Nine particles with a Gaussian well: the lowest level of each permutation symmetry

Nine particles of equal mass move in the three-dimensional continuum at zero total momentum, with H = Σpᵢ²/2m + Σv(rᵢⱼ) over 36 pairs and v(r) = −4 exp(−r²). Units are ħ = m = 1. Functions of their positions are sorted by Young diagrams, from the symmetric [9] to the antisymmetric [1,1,1,1,1,1,1,1,1]. Bound the bottom E of the spectrum for each diagram with at most four rows. Which orderings follow?

Bounds and ranges are rounded outwards (lower ends down, upper ends up). Gaps come from the printed numbers.

Pairs. At zero total momentum H is the sum over pairs of ap² + v with a = 2/9 (Hall–Post), so an even pair is above that operator's lowest even level, and an odd pair above its lowest odd one (0 if there is none). These are at least −1.613 and −0.393. On average, even pairs outnumber odd ones by the diagram's content, Σ(column − row).
Stars. H is also half the sum, over each choice of a central particle, of the others moving independently around it in ap² + v with a = 1/8 (Lévy-Leblond). They must fill its levels as if each column of the diagram were one kind of fermion. Let Fₙ be the sum of the lowest n states; labels such as 1p count the levels within a partial wave. A column of length n then contributes [(9 − n)Fₙ + nFₙ₋₁]/2. The lowest states are at or above −2.123 (1s) and −1.060 (1p ×3).
diagram | content | even, odd pairs | pairs: E ≥
[9] | 36 | 36, 0 | −58.07
[8,1] | 27 | 31.5, 4.5 | −52.58
[7,2] | 20 | 28, 8 | −48.31
[7,1,1] | 18 | 27, 9 | −47.09
[6,3] | 15 | 25.5, 10.5 | −45.26
[6,2,1] | 12 | 24, 12 | −43.43
[6,1,1,1] | 9 | 22.5, 13.5 | −41.60
[5,4] | 12 | 24, 12 | −43.43
[5,3,1] | 8 | 22, 14 | −40.99
[5,2,2] | 6 | 21, 15 | −39.77
[5,2,1,1] | 4 | 20, 16 | −38.55
[4,4,1] | 6 | 21, 15 | −39.77
[4,3,2] | 3 | 19.5, 16.5 | −37.94
[4,3,1,1] | 1 | 18.5, 17.5 | −36.72
[4,2,2,1] | −1 | 17.5, 18.5 | −35.50
[3,3,3] | 0 | 18, 18 | −36.11
[3,3,2,1] | −3 | 16.5, 19.5 | −34.28
[3,2,2,2] | −6 | 15, 21 | −32.45
Stars beat pairs for none of these; for [3,2,2,2] they give 5 F₄ + 4 F₃ + 4 F₁ ≥ −51.98.

Upper bounds come from one determinant for each column, a product that has exactly that symmetry because the columns fill nested sets of oscillator orbitals, the lowest being exp(−r²/2s), filled in the order x, y, z, xx, xy, xz, yy, …. With Q quanta, their internal kinetic energy is (Q + 12)/2s, and their potential energy is a sum of Talmi integrals Iₖ, the means of v in the densities r²ᵏ exp(−r²/2s). As v is concave in r², any tangent α + λr² lies above it, and that solvable problem bounds E from the same side (envelope theory). The gap to the best lower bound is relative to the size of the lower bound.
diagram | Q | ⟨V⟩ | s | E ≤ | envelope: E ≤ | gap
[9] | 0 | 36I₀ | 0.17 | −57.53 | −51.83 | 0.93%
[8,1] | 1 | (63/2)I₀ + (9/2)I₁ | 0.176 | −51.68 | −45.10 | 1.7%
[7,2] | 2 | (111/4)I₀ + (15/2)I₁ + (3/4)I₂ | 0.184 | −46.03 | −38.54 | 4.7%
[7,1,1] | 2 | 27I₀ + 9I₁ | 0.183 | −45.90 | −38.54 | 2.5%
[6,3] | 3 | (99/4)I₀ + 9I₁ + (9/4)I₂ | 0.191 | −40.60 | −32.15 | 10%
[6,2,1] | 3 | (47/2)I₀ + (23/2)I₁ + I₂ | 0.19 | −40.36 | −32.15 | 7.1%
[6,1,1,1] | 3 | (45/2)I₀ + (27/2)I₁ | 0.19 | −40.18 | −32.15 | 3.4%
[5,4] | 4 | (45/2)I₀ + 9I₁ + (9/2)I₂ | 0.2 | −35.39 | −25.94 | 19%
[5,3,1] | 4 | (83/4)I₀ + (25/2)I₁ + (11/4)I₂ | 0.199 | −35.05 | −25.94 | 14%
[5,2,2] | 4 | 20I₀ + 14I₁ + 2I₂ | 0.198 | −34.90 | −25.94 | 12%
[5,2,1,1] | 4 | (77/4)I₀ + (31/2)I₁ + (5/4)I₂ | 0.198 | −34.76 | −25.94 | 9.8%
[4,4,1] | 5 | (75/4)I₀ + 12I₁ + (21/4)I₂ | 0.208 | −29.97 | −19.91 | 25%
[4,3,2] | 5 | (35/2)I₀ + (29/2)I₁ + 4I₂ | 0.207 | −29.72 | −19.91 | 22%
[4,3,1,1] | 5 | (67/4)I₀ + 16I₁ + (13/4)I₂ | 0.207 | −29.57 | −19.91 | 19%
[4,2,2,1] | 5 | 16I₀ + (35/2)I₁ + (5/2)I₂ | 0.206 | −29.41 | −19.91 | 17%
[3,3,3] | 6 | 15I₀ + 15I₁ + 6I₂ | 0.217 | −24.62 | −14.08 | 32%
[3,3,2,1] | 6 | (55/4)I₀ + (35/2)I₁ + (19/4)I₂ | 0.216 | −24.36 | −14.08 | 29%
[3,2,2,2] | 6 | (51/4)I₀ + (39/2)I₁ + (15/4)I₂ | 0.215 | −24.15 | −14.08 | 26%

What follows. The bounds order 96 of the 153 pairs of diagrams, through chains of these steps: [9] is below [8,1]; [8,1] is below [7,2] and [7,1,1]; [7,2] and [7,1,1] are below [6,3], [6,2,1], [6,1,1,1], [5,4] and [5,3,1]; [6,3], [6,2,1] and [6,1,1,1] are below [5,2,2], [5,2,1,1], [4,4,1], [4,3,2], [4,3,1,1], [4,2,2,1] and [3,3,3]; [5,4], [5,3,1], [5,2,2] and [5,2,1,1] are below [3,3,2,1] and [3,2,2,2]. Among them are [7,1,1] < [6,3], [7,1,1] < [5,4] and [6,1,1,1] < [5,2,2], where neither diagram comes from the other by moving boxes downwards. The step from [9] to [8,1] costs between 4.9 and 6.4.